Several small T2′ blocks in place of one large one

Example 1: vinyllithium with its C2–H4 bond stretched to 2.00 Å, in the valence orbitals of 6-31G

Vinyllithium (C₂H₃Li, SMILES [Li]C=C, with its heavy atoms numbered from the left), with its C2–H4 bond stretched from 1.09 to 2.00 Å. Its nuclei are fixed at these points, in Å:
Li −0.609 −1.797 0
C2 0.51 −0.283 0
C3 −0.356 0.729 0
H4 2.406 0.355 0
H5 −1.439 0.579 0
H6 −0.063 1.78 0
We keep 12 electrons in 15 localized RHF/6-31G valence orbitals, freeze 6 core electrons and leave out everything beyond the span of the intrinsic atomic orbitals (built on a minimal ANO-RCC basis, with the valence p shell on Li). Filled in Hartree–Fock: 1 = σ(Li–C2), 2 = σ(C2–C3), 3 = πz(C2–C3), 4 = σ(C2–H4), 5 = σ(C3–H5), 6 = σ(C3–H6). Empty: 7 = sp(Li), 8 = pz(Li), 9 = p(Li), 10 = σ*(Li–C2), 11 = σ*(C2–C3), 12 = πz*(C2–C3), 13 = σ*(C2–H4), 14 = σ*(C3–H5), 15 = σ*(C3–H6).

H is the Hamiltonian in these orbitals, defined by its integrals rounded to doubles, and E₀ is its lowest singlet energy, in this finite basis and not the continuum. Energies are in millihartree, measured from the Hartree–Fock energy, rounded to −84.69781 hartree. Hartree–Fock means the solution that our iterations reach, which need not be the lowest. Bounds are proved, rounding errors included, and other numbers are only computed. The bounds are rounded outwards, and the windows between them come from the printed numbers. A solve can stop short of its optimum, usually by under 0.1 millihartree, so two solves of the same program can differ slightly.

A lower bound L comes from a semidefinite program that writes H − L as a sum of squares, plus terms that vanish at this electron number and spin. The P, Q and G conditions supply the squares O†O in which O is a sum of terms a_p a_q (P), of terms a†_p a†_q (Q), or of terms a†_p a_q and a constant (G). The T2′ condition supplies (C + u)†(C + u) + (C + v)(C + v)†, whose three-body parts cancel. Here C is a sum of cubic terms a†_p a_q a_r, and u and v are sums of single annihilators. We use the doublet part of T2′, in which C has spin ½ and is a sum of terms E_pq a_r, where E_pq = a†_p↑ a_q↑ + a†_p↓ a_q↓. The dual program minimizes the energy over one- and two-electron density matrices that give the vanishing terms a zero mean and no allowed square a negative one. No real state need have these relaxed density matrices. A square's mean is a quadratic form in its coefficients, so each condition says that this form's matrix has no negative eigenvalue. To write it, we normal-order the terms with respect to Hartree–Fock, and count distinct products of spin-orbital operators as orthonormal.

An upper bound comes from a trial state, for which we try two or more choices of orbitals and starting point, suggested by a rough solve with T2′, and keep the most promising. Apart from the bound, we compute the state's second-order perturbation correction, from a random sample of its terms if there are too many to sum.

A selected-CI trial state of about 500,000 determinants in localized orbitals gives E₀ ≤ −173.3, and second-order perturbation theory would lower its energy by 0.03. P, Q and G give E₀ ≥ −226.9, so the window between the bounds is 53.6 wide.

The whole T2′ matrix has rows for 15³ = 3375 index triples pqr. It gives E₀ ≥ −175.1, a window of 1.8. Diagonalizing a matrix costs the cube of its size, so it can be cheaper to impose positivity on several smaller blocks of it, which may overlap. Each C then holds the triples of one block, with u and v ranging over all orbitals. We count the cost as the sum of the cubes of the blocks' sizes, relative to 3375³. Some blocks are built from these groups of orbitals. A group's change in occupation is the sum of |occupation − Hartree–Fock occupation| over its orbitals.
group | orbitals | change in occupation in the trial state
σ(Li–C2) | 1, 10 | 0.064
σ(C2–C3) | 2, 11 | 0.042
πz(C2–C3) | 3, 12 | 0.158
C–H bonds | 4–6, 13–15 | 0.433
empty(Li) | 7–9 | 0.014

We first compare some ways to form the blocks. For each block we give its number of triples, and its lowest eigenvalue at the relaxed density matrices of P, Q and G. Eigenvalues are in thousandths. A negative eigenvalue is a violation, and any above −0.05 is shown as 0. In a pattern such as o†oe, the letters say whether p, q and r are occupied (o) or empty (e) in Hartree–Fock, with q and r in either order, and ∗ is any orbital.

(a) One block for each group, holding the triples with p in that group.
σ(Li–C2): 450, −10.5; σ(C2–C3): 450, −9.0; πz(C2–C3): 450, −17.5; C–H bonds: 1350, −17.9; empty(Li): 675, −2.8.
The cost is 0.079, and E₀ ≥ −201.2, a window of 27.9.

(b) One block for each group, holding the triples with any index in that group.
σ(Li–C2): 1178, −23.9; σ(C2–C3): 1178, −17.6; πz(C2–C3): 1178, −34.3; C–H bonds: 2646, −36.4; empty(Li): 1647, −4.7.
The cost is 0.73, and E₀ ≥ −181.9, a window of 8.6.

(c) One block for each group, holding the triples with at least two indices in that group.
σ(Li–C2): 164, −3.1; σ(C2–C3): 164, −5.0; πz(C2–C3): 164, −16.4; C–H bonds: 1188, −16.7; empty(Li): 351, 0.
The cost is 0.045, and E₀ ≥ −208.4, a window of 35.1.

(d) One block for each group, holding the triples with p and at least one of q and r in that group.
σ(Li–C2): 112, −1.6; σ(C2–C3): 112, −2.8; πz(C2–C3): 112, −14.1; C–H bonds: 864, −15.2; empty(Li): 243, 0.
The cost is 0.017, and E₀ ≥ −214.5, a window of 41.2.

(e) One block for each group, holding the triples with one of q and r in that group and the other occupied.
σ(Li–C2): 345, −5.0; σ(C2–C3): 345, −8.4; πz(C2–C3): 345, −20.8; C–H bonds: 945, −25.1; empty(Li): 540, −1.6.
The cost is 0.029, and E₀ ≥ −202.8, a window of 29.5.

(f) One block for each number of occupied orbitals among q and r.
∗†oo: 540, −22.0; ∗†oe: 1620, −15.2; ∗†ee: 1215, −24.2.
The cost is 0.16, and E₀ ≥ −189.2, a window of 15.9.

Of those with at least four blocks and a cost under 0.2, (a) is the best, so we start from it and merge blocks. Each round tries several pairs, and keeps the merger that gains most. The tables give the merged block's lowest and fifth-lowest eigenvalues, at the relaxed density matrices before the merger. A round's candidates are the mergers that keep the cost under 0.8. If there are more than ten, we find the five lowest eigenvalues for each, and try the seven with the lowest sum and three others at random. We stop once we have 96% of the whole matrix's gain, or when a round has fewer than two candidates.

Round 1, with the blocks B1 = σ(Li–C2), B2 = σ(C2–C3), B3 = πz(C2–C3), B4 = C–H bonds and B5 = empty(Li).
merger | triples | lowest eigenvalue | fifth
B1+B2 | 900 | −3.2 | −1.6
B1+B3 | 900 | −4.2 | −1.9
B1+B4 | 1800 | −5.8 | −3.3
B1+B5 | 1125 | −4.1 | −1.6
B2+B3 | 900 | −2.9 | −2.0
B2+B4 | 1800 | −3.4 | −2.6
B2+B5 | 1125 | −1.5 | −1.0
B3+B4 | 1800 | −5.6 | −3.8
B3+B5 | 1125 | −3.9 | −2.3
B4+B5 | 2025 | −7.0 | −2.7
Gains (here and below, from the unrounded bounds), largest first: B3+B4 8.2, B2+B4 6.3, B1+B4 5.3, B4+B5 3.7, B2+B3 2.2, B1+B2 2.1, B1+B3 2.1, B3+B5 1.4, B1+B5 1.2, B2+B5 0.79.
With B3+B4 the cost is 0.16, and E₀ ≥ −193.0, a window of 19.7.

Round 2, with the blocks B1 = σ(Li–C2), B2 = σ(C2–C3), B3 = πz(C2–C3) + C–H bonds and B4 = empty(Li).
merger | triples | lowest eigenvalue | fifth
B1+B2 | 900 | −2.9 | −1.2
B1+B3 | 2250 | −7.2 | −3.2
B1+B4 | 1125 | −2.7 | −0.8
B2+B3 | 2250 | −4.2 | −2.2
B2+B4 | 1125 | −1.0 | −0.6
B3+B4 | 2475 | −5.7 | −2.5
Gains, largest first: B2+B3 8.7, B1+B3 6.7, B3+B4 4.3, B1+B2 1.3, B1+B4 0.70, B2+B4 0.43.
With B2+B3 the cost is 0.31, and E₀ ≥ −184.3, a window of 11.0.

Round 3, with the blocks B1 = σ(Li–C2), B2 = σ(C2–C3) + πz(C2–C3) + C–H bonds and B3 = empty(Li).
merger | triples | lowest eigenvalue | fifth
B1+B2 | 2700 | −6.9 | −4.4
B1+B3 | 1125 | −0.9 | 0
B2+B3 | 2925 | −3.5 | −2.0
Gains, largest first: B1+B2 7.5, B2+B3 3.8, B1+B3 0.09.
With B1+B2 the cost is 0.52, and E₀ ≥ −176.8, a window of 3.5.

Leaving aside the mergers that we didn't keep, the choices that nothing as cheap beats are, in order of cost, (d), (e), (a), (f), round 2, round 3 and the whole matrix, whose cost is 1.

Example 2: allyl chloride with its H5–C1–C2–C3 dihedral at 125°, in the valence orbitals of 6-31G

The definitions and methods carry over from above, with every symbol now referring to this example.

Allyl chloride (C₃H₅Cl, SMILES C=CCCl, with its heavy atoms numbered from the left), turned about its C1–C2 bond so that the dihedral H5–C1–C2–C3 is 125° (from 180°). Its nuclei are fixed at these points, in Å:
C1 0.465 0.192 −2.149
C2 −0.289 0.439 −1.094
C3 0.253 0.696 0.267
Cl −0.233 −0.642 1.369
H5 0.329 −0.691 −2.749
H6 1.244 0.868 −2.46
H7 −1.368 0.441 −1.17
H8 −0.159 1.607 0.702
H9 1.342 0.728 0.272
We keep 24 electrons in 21 localized RHF/6-31G valence orbitals, freeze 16 core electrons and leave out everything beyond the span of the intrinsic atomic orbitals (built on a minimal ANO-RCC basis). Filled in Hartree–Fock: 1 = σ(C1–C2), 2 = π(C1–C2), 3 = σ(C1–H5), 4 = σ(C1–H6), 5 = σ(C2–C3), 6 = σ(C2–H7), 7 = σ(C3–Cl), 8 = σ(C3–H8), 9 = σ(C3–H9), 10 = s(Cl), 11 = p(Cl), 12 = p′(Cl). Empty: 13 = σ*(C1–C2), 14 = π*(C1–C2), 15 = σ*(C1–H5), 16 = σ*(C1–H6), 17 = σ*(C2–C3), 18 = σ*(C2–H7), 19 = σ*(C3–Cl), 20 = σ*(C3–H8), 21 = σ*(C3–H9).

Energies are in millihartree, measured from the Hartree–Fock energy, rounded to −575.83673 hartree.

A selected-CI trial state of about 1 million determinants in localized orbitals gives E₀ ≤ −224.4, and second-order perturbation theory would lower its energy by 0.37. P, Q and G give E₀ ≥ −301.8, so the window between the bounds is 77.4 wide.

The whole T2′ matrix has rows for 21³ = 9261 index triples pqr. It gives E₀ ≥ −226.7, a window of 2.3. We count the cost as the sum of the cubes of the blocks' sizes, relative to 9261³. Some blocks are built from these groups of orbitals.
group | orbitals | change in occupation in the trial state
σ(C1–C2) | 1, 13 | 0.039
π(C1–C2) | 2, 14 | 0.251
C–H bonds | 3, 4, 6, 8, 9, 15, 16, 18, 20, 21 | 0.243
σ(C2–C3) | 5, 17 | 0.054
σ(C3–Cl) | 7, 19 | 0.071
filled(Cl) | 10–12 | 0.006

(a) One block for each group, holding the triples with p in that group.
σ(C1–C2): 882, −9.1; π(C1–C2): 882, −9.5; C–H bonds: 4410, −18.3; σ(C2–C3): 882, −10.4; σ(C3–Cl): 882, −10.6; filled(Cl): 1323, −0.6.
The cost is 0.11, and E₀ ≥ −262.4, a window of 38.0.

(b) One block for each group, holding the triples with at least two indices in that group.
σ(C1–C2): 236, −5.0; π(C1–C2): 236, −3.3; C–H bonds: 4300, −18.4; σ(C2–C3): 236, −5.4; σ(C3–Cl): 236, −3.3; filled(Cl): 513, 0.
The cost is 0.10, and E₀ ≥ −273.3, a window of 48.9.

(c) One block for each group, holding the triples with p and at least one of q and r in that group.
σ(C1–C2): 160, −3.2; π(C1–C2): 160, −0.6; C–H bonds: 3200, −15.3; σ(C2–C3): 160, −3.9; σ(C3–Cl): 160, −2.8; filled(Cl): 351, 0.
The cost is 0.041, and E₀ ≥ −280.8, a window of 56.4.

(d) One block for each group, holding the triples with one of q and r in that group and the other occupied.
σ(C1–C2): 987, −10.3; π(C1–C2): 987, −12.2; C–H bonds: 4515, −19.2; σ(C2–C3): 987, −14.4; σ(C3–Cl): 987, −11.3; filled(Cl): 1323, −0.1.
The cost is 0.12, and E₀ ≥ −261.7, a window of 37.3.

(e) One block for each pattern of occupied and empty orbitals.
o†oo: 1728, −6.5; o†oe: 2592, −12.5; o†ee: 972, −23.9; e†oo: 1296, −23.3; e†oe: 1944, −12.3; e†ee: 729, −6.0.
The cost is 0.042, and E₀ ≥ −254.7, a window of 30.3.

(f) One block for occupied p and one for empty p.
o†∗∗: 5292, −32.7; e†∗∗: 3969, −32.7.
The cost is 0.27, and E₀ ≥ −236.7, a window of 12.3.

Of those with at least four blocks and a cost under 0.2, (e) is the best, so we start from it and merge blocks.

Round 1, with the blocks B1 = o†oo, B2 = o†oe, B3 = o†ee, B4 = e†oo, B5 = e†oe and B6 = e†ee. We try 10 of the 15 candidates.
merger | triples | lowest eigenvalue | fifth
B1+B3 | 2700 | −6.9 | −4.8
B1+B5 | 3672 | −4.7 | −3.5
B2+B3 | 3564 | −9.2 | −7.1
B2+B4 | 3888 | −7.5 | −4.1
B2+B5 | 4536 | −7.2 | −6.0
B3+B4 | 2268 | −0.9 | −0.2
B3+B5 | 2916 | −6.9 | −4.4
B3+B6 | 1701 | −6.0 | −3.1
B4+B5 | 3240 | −9.8 | −6.8
B4+B6 | 2025 | −8.4 | −5.0
Gains (here and below, from the unrounded bounds), largest first: B2+B5 9.5, B2+B4 9.2, B4+B5 8.2, B3+B5 8.0, B2+B3 7.1, B3+B6 5.1, B4+B6 4.5, B1+B3 4.3, B1+B5 3.6, B3+B4 1.0.
With B2+B5 the cost is 0.13, and E₀ ≥ −245.2, a window of 20.8.

Round 2, with the blocks B1 = o†oo, B2 = o†oe + e†oe, B3 = o†ee, B4 = e†oo and B5 = e†ee.
merger | triples | lowest eigenvalue | fifth
B1+B2 | 6264 | −4.9 | −3.3
B1+B3 | 2700 | −7.6 | −3.6
B1+B4 | 3024 | −1.6 | −0.9
B1+B5 | 2457 | −0.2 | 0
B2+B3 | 5508 | −10.8 | −3.5
B2+B4 | 5832 | −10.8 | −3.6
B2+B5 | 5265 | −5.0 | −3.1
B3+B4 | 2268 | −0.5 | −0.1
B3+B5 | 1701 | −1.4 | −0.8
B4+B5 | 2025 | −9.6 | −3.7
Gains, largest first: B2+B4 8.7, B2+B3 7.7, B1+B2 4.0, B2+B5 3.4, B1+B4 2.2, B1+B3 1.9, B3+B5 1.9, B4+B5 1.8, B3+B4 0.38, B1+B5 0.01.
With B2+B4 the cost is 0.26, and E₀ ≥ −236.4, a window of 12.0.

Round 3, with the blocks B1 = o†oo, B2 = o†oe + e†oo + e†oe, B3 = o†ee and B4 = e†ee.
merger | triples | lowest eigenvalue | fifth
B1+B2 | 7560 | −2.5 | −1.8
B1+B3 | 2700 | −1.7 | −1.0
B1+B4 | 2457 | 0 | 0
B2+B3 | 6804 | −2.3 | −1.3
B2+B4 | 6561 | −4.1 | −1.7
B3+B4 | 1701 | −0.2 | −0.1
Gains, largest first: B1+B2 5.3, B2+B3 4.8, B2+B4 2.0, B1+B3 0.67, B3+B4 0.29, B1+B4 0.00.
With B1+B2 the cost is 0.55, and E₀ ≥ −231.1, a window of 6.7.

Round 4, with the blocks B1 = o†oo + o†oe + e†oo + e†oe, B2 = o†ee and B3 = e†ee.
merger | triples | lowest eigenvalue | fifth
B1+B2 | 8532 | −1.4 | −0.8
B1+B3 | 8289 | −2.6 | −1.0
B2+B3 | 1701 | −0.2 | −0.1
Gains, largest first: B1+B2 3.1, B1+B3 1.3, B2+B3 0.31.
With B1+B2 the cost is 0.78, and E₀ ≥ −228.0, a window of 3.6.

Leaving aside the mergers that we didn't keep, the choices that nothing as cheap beats are, in order of cost, (c), (e), round 1, round 2, round 3, round 4 and the whole matrix, whose cost is 1.

Example 3: methanediol with its C–H6 bond stretched to 2.00 Å, in the valence orbitals of 6-31G

The definitions and methods carry over from above, with every symbol now referring to this example.

Methanediol (CH₄O₂, SMILES OCO, with its heavy atoms numbered from the left), with its C–H6 bond stretched from 1.10 to 2.00 Å. Its nuclei are fixed at these points, in Å:
O1 −0.08 0.259 −1.157
C 0.059 −0.505 0
O3 0.105 0.27 1.157
H4 0.671 0.862 −1.23
H5 0.992 −1.085 −0.003
H6 −1.503 −1.756 0.005
H7 −0.712 0.779 1.229
We keep 20 electrons in 16 localized RHF/6-31G valence orbitals, freeze 6 core electrons and leave out everything beyond the span of the intrinsic atomic orbitals (built on a minimal ANO-RCC basis). Filled in Hartree–Fock: 1 = sp(O1), 2 = p(O1), 3 = σ(O1–C), 4 = σ(O1–H4), 5 = σ(C–O3), 6 = σ(C–H5), 7 = σ(C–H6), 8 = sp(O3), 9 = p(O3), 10 = σ(O3–H7). Empty: 11 = σ*(O1–C), 12 = σ*(O1–H4), 13 = σ*(C–O3), 14 = σ*(C–H5), 15 = σ*(C–H6), 16 = σ*(O3–H7).

Energies are in millihartree, measured from the Hartree–Fock energy, rounded to −189.66730 hartree.

A selected-CI trial state of about 1.5 million determinants in localized orbitals gives E₀ ≤ −195.2, and second-order perturbation theory would lower its energy by 0.03. P, Q and G give E₀ ≥ −239.1, so the window between the bounds is 43.9 wide.

The whole T2′ matrix has rows for 16³ = 4096 index triples pqr. It gives E₀ ≥ −196.8, a window of 1.6. We count the cost as the sum of the cubes of the blocks' sizes, relative to 4096³. Some blocks are built from these groups of orbitals.
group | orbitals | change in occupation in the trial state
filled(O1) | 1, 2 | 0.013
σ(O1–C) | 3, 11 | 0.057
O–H bonds | 4, 10, 12, 16 | 0.095
σ(C–O3) | 5, 13 | 0.059
C–H bonds | 6, 7, 14, 15 | 0.411
filled(O3) | 8, 9 | 0.019

(a) One block for each group, holding the triples with p in that group.
filled(O1): 512, −1.4; σ(O1–C): 512, −8.5; O–H bonds: 1024, −7.5; σ(C–O3): 512, −8.8; C–H bonds: 1024, −14.0; filled(O3): 512, −1.6.
The cost is 0.039, and E₀ ≥ −223.5, a window of 28.3.

(b) One block for each group, holding the triples with at least two indices in that group.
filled(O1): 176, 0; σ(O1–C): 176, −4.0; O–H bonds: 640, −5.8; σ(C–O3): 176, −3.5; C–H bonds: 640, −12.1; filled(O3): 176, 0.
The cost is 0.0079, and E₀ ≥ −230.8, a window of 35.6.

(c) One block for each group, holding the triples with p and at least one of q and r in that group.
filled(O1): 120, 0; σ(O1–C): 120, −3.2; O–H bonds: 448, −4.9; σ(C–O3): 120, −3.0; C–H bonds: 448, −9.4; filled(O3): 120, 0.
The cost is 0.0027, and E₀ ≥ −234.2, a window of 39.0.

(d) One block for each pattern of occupied and empty orbitals.
o†oo: 1000, −5.8; o†oe: 1200, −9.2; o†ee: 360, −16.2; e†oo: 600, −14.6; e†oe: 720, −8.0; e†ee: 216, −5.2.
The cost is 0.049, and E₀ ≥ −218.9, a window of 23.7.

(e) One block for occupied p and one for empty p.
o†∗∗: 2560, −25.1; e†∗∗: 1536, −23.3.
The cost is 0.30, and E₀ ≥ −205.0, a window of 9.8.

Of those with at least four blocks and a cost under 0.2, (d) is the best, so we start from it and merge blocks.

Round 1, with the blocks B1 = o†oo, B2 = o†oe, B3 = o†ee, B4 = e†oo, B5 = e†oe and B6 = e†ee. We try 10 of the 15 candidates.
merger | triples | lowest eigenvalue | fifth
B1+B3 | 1360 | −6.2 | −3.1
B1+B4 | 1600 | −5.2 | −3.1
B2+B3 | 1560 | −7.4 | −4.8
B2+B4 | 1800 | −7.3 | −4.7
B2+B5 | 1920 | −6.2 | −4.8
B3+B4 | 960 | −2.7 | −0.1
B3+B5 | 1080 | −7.8 | −3.3
B4+B5 | 1320 | −8.9 | −5.9
B4+B6 | 816 | −9.9 | −4.2
B5+B6 | 936 | −6.5 | −3.7
Gains (here and below, from the unrounded bounds), largest first: B2+B4 7.1, B2+B3 6.4, B2+B5 5.4, B4+B5 5.0, B3+B5 4.5, B1+B4 4.3, B1+B3 3.2, B4+B6 3.0, B5+B6 1.0, B3+B4 0.63.
With B2+B4 the cost is 0.11, and E₀ ≥ −211.8, a window of 16.6.

Round 2, with the blocks B1 = o†oo, B2 = o†oe + e†oo, B3 = o†ee, B4 = e†oe and B5 = e†ee.
merger | triples | lowest eigenvalue | fifth
B1+B2 | 2800 | −4.8 | −2.6
B1+B3 | 1360 | −2.7 | −0.8
B1+B4 | 1720 | −1.6 | −1.1
B1+B5 | 1216 | −1.4 | 0
B2+B3 | 2160 | −5.8 | −2.7
B2+B4 | 2520 | −6.9 | −4.9
B2+B5 | 2016 | −5.6 | −3.0
B3+B4 | 1080 | −1.5 | −0.5
B3+B5 | 576 | −4.0 | −0.7
B4+B5 | 936 | −3.7 | −1.3
Gains, largest first: B2+B4 5.5, B2+B3 5.1, B1+B2 3.6, B2+B5 2.2, B3+B5 2.1, B1+B3 1.4, B3+B4 1.4, B1+B4 0.55, B4+B5 0.25, B1+B5 0.06.
With B2+B4 the cost is 0.25, and E₀ ≥ −206.3, a window of 11.1.

Round 3, with the blocks B1 = o†oo, B2 = o†oe + e†oo + e†oe, B3 = o†ee and B4 = e†ee.
merger | triples | lowest eigenvalue | fifth
B1+B2 | 3520 | −2.8 | −1.7
B1+B3 | 1360 | −1.1 | −0.4
B1+B4 | 1216 | 0 | 0
B2+B3 | 2880 | −3.3 | −1.6
B2+B4 | 2736 | −4.7 | −1.6
B3+B4 | 576 | −0.3 | −0.1
Gains, largest first: B1+B2 5.0, B2+B3 4.9, B2+B4 2.4, B1+B3 0.65, B3+B4 0.40, B1+B4 0.00.
With B1+B2 the cost is 0.64, and E₀ ≥ −201.2, a window of 6.0.

Round 4, with the blocks B1 = o†oo + o†oe + e†oo + e†oe, B2 = o†ee and B3 = e†ee.
merger | triples | lowest eigenvalue | fifth
B1+B3 | 3736 | −3.9 | −0.9
B2+B3 | 576 | −0.2 | −0.1
Gains, largest first: B1+B3 1.8, B2+B3 0.25.
With B1+B3 the cost is 0.76, and E₀ ≥ −199.5, a window of 4.3.

Leaving aside the mergers that we didn't keep, the choices that nothing as cheap beats are, in order of cost, (c), (b), (a), (d), round 1, round 2, (e), round 3, round 4 and the whole matrix, whose cost is 1.

Example 4: the methyl anion with its C–H2, C–H3 and C–H4 bonds stretched to 1.95 Å, in 6-31G*

The definitions and methods carry over from above, with every symbol now referring to this example.

The methyl anion (CH₃⁻, SMILES [CH3-]), with its C–H2, C–H3 and C–H4 bonds stretched from 1.15 to 1.95 Å. Its nuclei are fixed at these points, in Å:
C 0 0.288 0
H2 −0.874 −0.577 −1.513
H3 1.747 −0.577 0
H4 −0.874 −0.577 1.513
We keep 8 electrons in 19 localized RHF/6-31G* orbitals, and freeze 2 core electrons. Filled in Hartree–Fock: 1 = s(C), 2 = σ(C–H2), 3 = σ(C–H3), 4 = σ(C–H4). Empty: 5 = σ*(C–H2), 6 = σ*(C–H3), 7 = σ*(C–H4). Outer (empty, and beyond the valence shells): 8–16 = s, px, py, pz, dxy, dyz, dz², dxz, dx²−y² on C; 17 = s on H2; 18 = s on H3; 19 = s on H4.

Energies are in millihartree, measured from the Hartree–Fock energy, rounded to −39.17162 hartree.

A selected-CI trial state of about 500,000 determinants in localized orbitals gives E₀ ≤ −232.3, and second-order perturbation theory would lower its energy by 0.09. P, Q and G give E₀ ≥ −271.9, so the window between the bounds is 39.6 wide.

The whole T2′ matrix has rows for 19³ = 6859 index triples pqr. It gives E₀ ≥ −235.0, a window of 2.7. We count the cost as the sum of the cubes of the blocks' sizes, relative to 6859³. Some blocks are built from these groups of orbitals.
group | orbitals | change in occupation in the trial state
s(C) | 1 | 0.073
C–H bonds | 2–7 | 1.057
outer s(C) | 8 | 0.011
outer p(C) | 9–11 | 0.017
outer d(C) | 12–16 | 0.015
outer(H) | 17–19 | 0.010

(a) One block for each group, holding the triples with p in that group.
s(C): 361, −6.1; C–H bonds: 2166, −29.3; outer s(C): 361, 0; outer p(C): 1083, −0.1; outer d(C): 1805, −0.7; outer(H): 1083, 0.
The cost is 0.058, and E₀ ≥ −258.7, a window of 26.4.

(b) One block for each group, holding the triples with at least two indices in that group.
s(C): 55, 0; C–H bonds: 1620, −32.0; outer s(C): 55, 0; outer p(C): 459, 0; outer d(C): 1175, −0.5; outer(H): 459, 0.
The cost is 0.019, and E₀ ≥ −254.7, a window of 22.4.

(c) One block for each group, holding the triples with p and at least one of q and r in that group.
s(C): 37, 0; C–H bonds: 1152, −26.2; outer s(C): 37, 0; outer p(C): 315, 0; outer d(C): 825, −0.5; outer(H): 315, 0.
The cost is 0.0067, and E₀ ≥ −264.3, a window of 32.0.

(d) One block for each group, holding the triples with both q and r in that group.
s(C): 19, 0; C–H bonds: 684, −24.8; outer s(C): 19, 0; outer p(C): 171, 0; outer d(C): 475, 0; outer(H): 171, 0.
The cost is 0.0014, and E₀ ≥ −266.8, a window of 34.5.

(e) One block for each number of occupied orbitals among q and r.
∗†oo: 304, −13.9; ∗†oe: 2280, −14.4; ∗†ee: 4275, −17.0.
The cost is 0.28, and E₀ ≥ −259.1, a window of 26.8.

(f) One block for occupied p and one for empty p.
o†∗∗: 1444, −31.3; e†∗∗: 5415, −21.8.
The cost is 0.50, and E₀ ≥ −246.5, a window of 14.2.

Of those with at least four blocks and a cost under 0.2, (b) is the best, so we start from it and merge blocks.

Round 1, with the blocks B1 = s(C), B2 = C–H bonds, B3 = outer s(C), B4 = outer p(C), B5 = outer d(C) and B6 = outer(H). We try 10 of the 15 candidates.
merger | triples | lowest eigenvalue | fifth
B1+B2 | 1675 | −4.6 | −3.2
B1+B5 | 1230 | 0 | 0
B1+B6 | 514 | 0 | 0
B2+B3 | 1675 | −0.6 | −0.3
B2+B4 | 2079 | −1.1 | −0.8
B2+B5 | 2795 | −1.8 | −0.8
B2+B6 | 2079 | −1.3 | −0.7
B3+B6 | 514 | 0 | 0
B4+B5 | 1634 | 0 | 0
B5+B6 | 1634 | 0 | 0
Gains (here and below, from the unrounded bounds), largest first: B1+B2 6.3, B2+B5 4.4, B2+B4 1.7, B2+B6 1.2, B2+B3 0.65, B4+B5 0.01, B1+B5 0.00, B1+B6 0.00, B3+B6 0.00, B5+B6 0.00.
With B1+B2 the cost is 0.020, and E₀ ≥ −248.4, a window of 16.1.

Round 2, with the blocks B1 = s(C) + C–H bonds, B2 = outer s(C), B3 = outer p(C), B4 = outer d(C) and B5 = outer(H).
merger | triples | lowest eigenvalue | fifth
B1+B2 | 1730 | −0.6 | −0.2
B1+B3 | 2134 | −0.8 | −0.5
B1+B4 | 2850 | −1.0 | −0.7
B1+B5 | 2134 | −0.8 | −0.5
B2+B3 | 514 | 0 | 0
B2+B4 | 1230 | 0 | 0
B2+B5 | 514 | 0 | 0
B3+B4 | 1634 | 0 | 0
B3+B5 | 918 | 0 | 0
B4+B5 | 1634 | 0 | 0
Gains, largest first: B1+B4 2.3, B1+B3 1.5, B1+B5 1.0, B1+B2 0.57, B2+B3 0.00, B2+B4 0.00, B2+B5 0.00, B3+B4 0.00, B3+B5 0.00, B4+B5 0.00.
With B1+B4 the cost is 0.072, and E₀ ≥ −246.1, a window of 13.8.

Round 3, with the blocks B1 = s(C) + C–H bonds + outer d(C), B2 = outer s(C), B3 = outer p(C) and B4 = outer(H).
merger | triples | lowest eigenvalue | fifth
B1+B2 | 2905 | −0.6 | −0.1
B1+B3 | 3309 | −0.6 | −0.4
B1+B4 | 3309 | −0.6 | −0.4
B2+B3 | 514 | 0 | 0
B2+B4 | 514 | 0 | 0
B3+B4 | 918 | 0 | 0
Gains, largest first: B1+B3 1.5, B1+B4 0.98, B1+B2 0.61, B2+B3 0.00, B2+B4 0.00, B3+B4 0.00.
With B1+B3 the cost is 0.11, and E₀ ≥ −244.7, a window of 12.4.

Round 4, with the blocks B1 = s(C) + C–H bonds + outer p(C) + outer d(C), B2 = outer s(C) and B3 = outer(H).
merger | triples | lowest eigenvalue | fifth
B1+B2 | 3364 | −0.6 | −0.1
B1+B3 | 3768 | −0.5 | −0.3
B2+B3 | 514 | 0 | 0
Gains, largest first: B1+B3 1.2, B1+B2 0.58, B2+B3 0.00.
With B1+B3 the cost is 0.17, and E₀ ≥ −243.5, a window of 11.2.

Leaving aside the mergers that we didn't keep, the choices that nothing as cheap beats are, in order of cost, (d), (c), (b), round 1, round 2, round 3, round 4 and the whole matrix, whose cost is 1.

Example 5: the anion CH₃OS⁻ (SMILES CS[O-]) with its C–S bond stretched to 2.50 Å, in the valence orbitals of 6-31G

The definitions and methods carry over from above, with every symbol now referring to this example.

The anion CH₃OS⁻ (SMILES CS[O-]), with its C–S bond stretched from 1.86 to 2.50 Å. Its nuclei are fixed at these points, in Å:
C −0.52 −1.853 0
S 0.595 0.385 0
O −0.548 1.435 0
H4 −1.14 −1.959 0.89
H5 0.272 −2.597 0
H6 −1.14 −1.959 −0.89
We keep 20 electrons in 15 localized RHF/6-31G valence orbitals, freeze 14 core electrons and leave out everything beyond the span of the intrinsic atomic orbitals (built on a minimal ANO-RCC basis). Filled in Hartree–Fock: 1 = σ(C–S), 2 = σ(C–H4), 3 = σ(C–H5), 4 = σ(C–H6), 5 = s(S), 6 = pz(S), 7 = σ(S–O), 8 = s(O), 9 = pz(O), 10 = p(O). Empty: 11 = σ*(C–S–O), 12 = σ*(C–H4), 13 = σ*(C–H5), 14 = σ*(C–H6), 15 = σ*(S–O).

Energies are in millihartree, measured from the Hartree–Fock energy, rounded to −511.76179 hartree.

A selected-CI trial state of about 200,000 determinants in natural orbitals gives E₀ ≤ −151.5, and second-order perturbation theory would lower its energy by less than 0.01. P, Q and G give E₀ ≥ −180.3, so the window between the bounds is 28.8 wide.

The whole T2′ matrix has rows for 15³ = 3375 index triples pqr. It gives E₀ ≥ −152.6, a window of 1.1. We count the cost as the sum of the cubes of the blocks' sizes, relative to 3375³. Some blocks are built from these groups of orbitals.
group | orbitals | change in occupation in the trial state
σ(C–S) | 1 | 0.103
C–H bonds | 2–4, 12–14 | 0.137
filled(S) | 5, 6 | 0.015
σ(S–O) | 7, 15 | 0.087
filled(O) | 8–10 | 0.090
σ(C–S–O) | 11 | 0.192

(a) One block for each group, holding the triples with p in that group.
σ(C–S): 225, −2.6; C–H bonds: 1350, −16.7; filled(S): 450, −0.9; σ(S–O): 450, −3.7; filled(O): 675, −1.6; σ(C–S–O): 225, −2.3.
The cost is 0.077, and E₀ ≥ −163.2, a window of 11.7.

(b) One block for each group, holding the triples with q or r in that group.
σ(C–S): 435, −6.6; C–H bonds: 2160, −22.2; filled(S): 840, −1.1; σ(S–O): 840, −6.4; filled(O): 1215, −4.3; σ(C–S–O): 435, −5.5.
The cost is 0.34, and E₀ ≥ −157.2, a window of 5.7.

(c) One block for each group, holding the triples with any index in that group.
σ(C–S): 631, −10.9; C–H bonds: 2646, −23.1; filled(S): 1178, −2.0; σ(S–O): 1178, −8.6; filled(O): 1647, −4.6; σ(C–S–O): 631, −13.7.
The cost is 0.70, and E₀ ≥ −154.6, a window of 3.1.

(d) One block for each group, holding the triples with both q and r in that group.
σ(C–S): 15, 0; C–H bonds: 540, −14.0; filled(S): 60, 0; σ(S–O): 60, −2.3; filled(O): 135, 0; σ(C–S–O): 15, 0.
The cost is 0.0042, and E₀ ≥ −167.6, a window of 16.1.

(e) One block for each group, holding the triples with one of q and r in that group and the other occupied.
σ(C–S): 285, −0.1; C–H bonds: 1665, −14.1; filled(S): 540, −0.5; σ(S–O): 585, −5.0; filled(O): 765, −1.2; σ(C–S–O): 300, −2.7.
The cost is 0.14, and E₀ ≥ −163.2, a window of 11.7.

(f) One block for each number of occupied orbitals among q and r.
∗†oo: 1500, −12.4; ∗†oe: 1500, −7.5; ∗†ee: 375, −14.8.
The cost is 0.18, and E₀ ≥ −161.7, a window of 10.2.

(g) One block for occupied p and one for empty p.
o†∗∗: 2250, −21.5; e†∗∗: 1125, −18.4.
The cost is 0.33, and E₀ ≥ −158.5, a window of 7.0.

Of those with at least four blocks and a cost under 0.2, (e) is the best, so we start from it and merge blocks.

Round 1, with the blocks B1 = σ(C–S), B2 = C–H bonds, B3 = filled(S), B4 = σ(S–O), B5 = filled(O) and B6 = σ(C–S–O). We try 10 of the 15 candidates.
merger | triples | lowest eigenvalue | fifth
B1+B2 | 1860 | −1.3 | −0.2
B1+B3 | 765 | −0.2 | −0.1
B1+B6 | 585 | −2.6 | −0.3
B2+B3 | 2025 | −0.5 | −0.2
B2+B4 | 2160 | −1.6 | −0.6
B2+B6 | 1965 | −2.3 | −1.2
B3+B6 | 840 | −0.5 | −0.3
B4+B5 | 1260 | −1.8 | −0.6
B4+B6 | 885 | −1.6 | −0.6
B5+B6 | 1065 | −3.1 | −0.5
Gains (here and below, from the unrounded bounds), largest first: B2+B6 1.9, B4+B5 1.2, B4+B6 1.1, B1+B2 1.0, B2+B4 0.70, B5+B6 0.49, B2+B3 0.27, B1+B6 0.24, B3+B6 0.10, B1+B3 0.01.
With B2+B6 the cost is 0.22, and E₀ ≥ −161.2, a window of 9.7.

Round 2, with the blocks B1 = σ(C–S), B2 = C–H bonds + σ(C–S–O), B3 = filled(S), B4 = σ(S–O) and B5 = filled(O).
merger | triples | lowest eigenvalue | fifth
B1+B2 | 2160 | −2.7 | −0.6
B1+B3 | 765 | −0.2 | −0.1
B1+B4 | 840 | −0.7 | −0.3
B1+B5 | 960 | −0.2 | −0.1
B2+B3 | 2325 | −0.7 | −0.4
B2+B4 | 2460 | −1.9 | −0.9
B2+B5 | 2460 | −2.8 | −0.7
B3+B4 | 1065 | −1.2 | −0.5
B3+B5 | 1125 | −0.2 | −0.1
B4+B5 | 1260 | −1.6 | −0.5
Gains, largest first: B1+B2 1.8, B2+B4 1.7, B2+B5 1.6, B4+B5 1.1, B3+B4 0.82, B2+B3 0.55, B1+B4 0.44, B1+B5 0.03, B3+B5 0.03, B1+B3 0.01.
With B1+B2 the cost is 0.28, and E₀ ≥ −159.4, a window of 7.9.

Round 3, with the blocks B1 = σ(C–S) + C–H bonds + σ(C–S–O), B2 = filled(S), B3 = σ(S–O) and B4 = filled(O).
merger | triples | lowest eigenvalue | fifth
B1+B2 | 2460 | −0.6 | −0.3
B1+B3 | 2625 | −2.1 | −1.1
B1+B4 | 2565 | −3.1 | −0.5
B2+B3 | 1065 | −1.2 | −0.4
B2+B4 | 1125 | −0.1 | −0.1
B3+B4 | 1260 | −1.6 | −0.7
Gains, largest first: B1+B3 2.0, B1+B4 1.4, B3+B4 0.99, B2+B3 0.84, B1+B2 0.66, B2+B4 0.01.
With B1+B3 the cost is 0.49, and E₀ ≥ −157.4, a window of 5.9.

Round 4, with the blocks B1 = σ(C–S) + C–H bonds + σ(S–O) + σ(C–S–O), B2 = filled(S) and B3 = filled(O).
merger | triples | lowest eigenvalue | fifth
B1+B2 | 2865 | −1.2 | −0.3
B1+B3 | 2940 | −1.6 | −0.4
B2+B3 | 1125 | 0 | 0
Gains, largest first: B1+B3 1.4, B1+B2 1.1, B2+B3 0.00.
With B1+B3 the cost is 0.67, and E₀ ≥ −155.9, a window of 4.4.

Leaving aside the mergers that we didn't keep, the choices that nothing as cheap beats are, in order of cost, (d), (a), (f), round 1, round 2, (g), (b), round 4, (c) and the whole matrix, whose cost is 1.